Th¹²⁺ with a weaker or stronger exclusion principle

The thorium ion Th¹²⁺ has 78 electrons and a fixed nucleus, with H = Σᵢ(−½∇ᵢ² − 90/rᵢ) + W (continuum, nonrelativistic, atomic units), where W sums 1/rᵢⱼ over 3003 pairs. Suppose that the electrons were fermions with g spin states: g = 2 is the real case, and g = 78 has the same lowest energy as bosons. Bound the lowest energy E(g) for g = 1, 2, 6, 8, 12 and 78.

Bounds on energies and on their ratios are rounded outwards (lower ones down, upper ones up). Gaps and percentages come from the printed numbers.

Without W, shell n holds gn² particles at −4050/n²:

g | shell populations | Σ 1/(2n²) | E(g) ≥
1 | 1, 4, 9, 16, 25, 23 | 203/72 | −22838
2 | 2, 8, 18, 32, 18 | 109/25 | −35316
6 | 6, 24, 48 | 26/3 | −70200
8 | 8, 32, 38 | 91/9 | −81900
12 | 12, 48, 18 | 13 | −105300
78 | 78 | 39 | −315900

Smearing the 78 electrons to Gaussians of width s lowers their repulsion, and their difference from a screening charge (charges q shaped like exp(−r²/a²)) has a positive Coulomb energy. Dropping that square gives Onsager's inequality W ≥ Σᵢu(rᵢ) − D, with u(r) = maxₛ[Σq erf(r/√(a² + s²))/r − 1/(√(2π)s)] and D = ΣΣqq′/√(π(a² + a′²)). That leaves independent electrons, whose lowest levels we add up. This holds for every g, with g(2l + 1) places in each level of −½∇² − 90/r + u.

For g = 1, (q, a) = (3.2, 0.035), (12.7, 0.12), (31.3, 0.36), (30.2, 0.97) gives D ≤ 5561.07 and, per electron, the lower bounds 1s −3736.28, 2s −741.41, 2p³ −731.97, 3s −232.44, 3p³ −226.66, 3d⁵ −215.24, 4s −83.03, 4p³ −79.72, 4d⁵ −73.23, 4f⁷ −63.89, 5s −31.18, 5p³ −29.36, 5d⁵ −25.83, 5f⁷ −20.80, 5g⁹ −14.51, 6s −12.73, 6p³ −11.84, 6d⁵ −10.14, 6f⁷ −7.84, 7s −6.32, 7p³ −5.91, 6g³ −5.27, so E(1) ≥ −10516.08 − 5561.07 ≥ −16078. Hartree–Fock for 1s 2s 2p³ 3s 3p³ 3d⁵ 4s 4p³ 4d⁵ 4f⁷ 5s 5p³ 5d⁵ 5f⁷ 5g⁹ 6s 6p³ 6d⁵ 6f⁷ 6g³ 7s 7p³ gives E(1) ≤ −15890.

For g = 2, (q, a) = (3.5, 0.023), (14, 0.081), (33.6, 0.25), (26.5, 0.64) gives D ≤ 8896.73 (the unrounded sum of self-energies near 212, 965, 1802, 438 and cross terms near 657, 529, 163, 2020, 649, 1462) and, per electron, the lower bounds 1s² −3563.14, 2s² −625.32, 2p⁶ −606.42, 3s² −163.35, 3p⁶ −153.81, 3d¹⁰ −135.48, 4s² −46.46, 4p⁶ −42.00, 4d¹⁰ −33.56, 4f¹⁴ −21.90, 5s² −15.52, 5p⁶ −13.77, 5d¹⁰ −10.64, so E(2) ≥ −15826.98 − 8896.73 ≥ −24724. Hartree–Fock for [Xe] 4f¹⁴ 5d¹⁰ gives E(2) ≤ −24326.

For g = 6, (q, a) = (4.6, 0.013), (18.5, 0.049), (28.1, 0.15), (26.7, 0.27) gives D ≤ 18454.18 and, per electron, the lower bounds 1s⁶ −3127.56, 2s⁶ −395.70, 2p¹⁸ −351.80, 3s⁶ −62.06, 3p¹⁸ −48.01, 3d²⁴ −23.87, so E(6) ≥ −29281.38 − 18454.18 ≥ −47736. Hartree–Fock for 1s⁶ 2s⁶ 2p¹⁸ 3s⁶ 3p¹⁸ 3d²⁴ gives E(6) ≤ −46675.

For g = 8, (q, a) = (3.8, 0.01), (5.6, 0.025), (27.3, 0.061), (40.9, 0.23) gives D ≤ 21428.20 and, per electron, the lower bounds 1s⁸ −2977.42, 2s⁸ −343.61, 2p²⁴ −290.86, 3s⁸ −54.62, 3p²⁴ −40.57, 3d⁶ −19.01, so E(8) ≥ −35073.58 − 21428.20 ≥ −56502. Hartree–Fock for 1s⁸ 2s⁸ 2p²⁴ 3s⁸ 3p²⁴ 3d⁶ gives E(8) ≤ −55187.

For g = 12, (q, a) = (5.3, 0.0097), (7.6, 0.023), (41.8, 0.069), (22.8, 0.25) gives D ≤ 28896.18 and, per electron, the lower bounds 1s¹² −2711.88, 2s¹² −240.24, 2p³⁶ −177.38, 3s¹² −38.40, 3p⁶ −26.56, so E(12) ≥ −42431.28 − 28896.18 ≥ −71328. Hartree–Fock for 1s¹² 2s¹² 2p³⁶ 3s¹² 3p⁶ gives E(12) ≤ −69486.

For g = 78, (q, a) = (2.9, 0.0054), (18.9, 0.011), (39.5, 0.021), (16.6, 0.041) gives D ≤ 118155.21 (the unrounded sum of self-energies near 621, 12955, 29640, 2681 and cross terms near 5047, 5961, 1314, 35534, 8340, 16062) and, per electron, the lower bounds 1s⁷⁸ −801.14, so E(78) ≥ −62488.92 − 118155.21 ≥ −180645. Hartree–Fock for 1s⁷⁸ gives E(78) ≤ −172986. By hand, 78 copies of exp(−ζr) with ζ = 90 − 5 × 77/16 = 65.9375 give −78ζ²/2 ≤ −169562.

Each gap, split by evaluating the steps in the determinant, against its exchange and self-interaction energy X (uncertified):

g | gap | gap/upper bound's size | smearing loss | dropped square | the rest | X | gap/X
1 | 188 | 1.2% | 69 | 116 | 3 | 324 | 0.58
2 | 398 | 1.6% | 173 | 222 | 3 | 411 | 0.97
6 | 1061 | 2.3% | 469 | 585 | 7 | 598 | 1.8
8 | 1315 | 2.4% | 572 | 733 | 10 | 651 | 2.0
12 | 1842 | 2.7% | 784 | 1044 | 14 | 761 | 2.4
78 | 7659 | 4.4% | 2927 | 4670 | 62 | 1511 | 5.1

Thomas–Fermi theory would make E proportional to g^(2/3), which ratios of the bounds can test.

g | (g/2)^(2/3) | E(g)/E(2), certified | that scaling is
1 | 0.630 | 0.642 to 0.661 | too small
6 | 2.080 | 1.887 to 1.963 | too large
8 | 2.520 | 2.232 to 2.323 | too large
12 | 3.302 | 2.810 to 2.933 | too large
78 | 11.500 | 6.996 to 7.427 | too large

So the exclusion principle costs Th¹²⁺ between 148262 and 156319 hartree.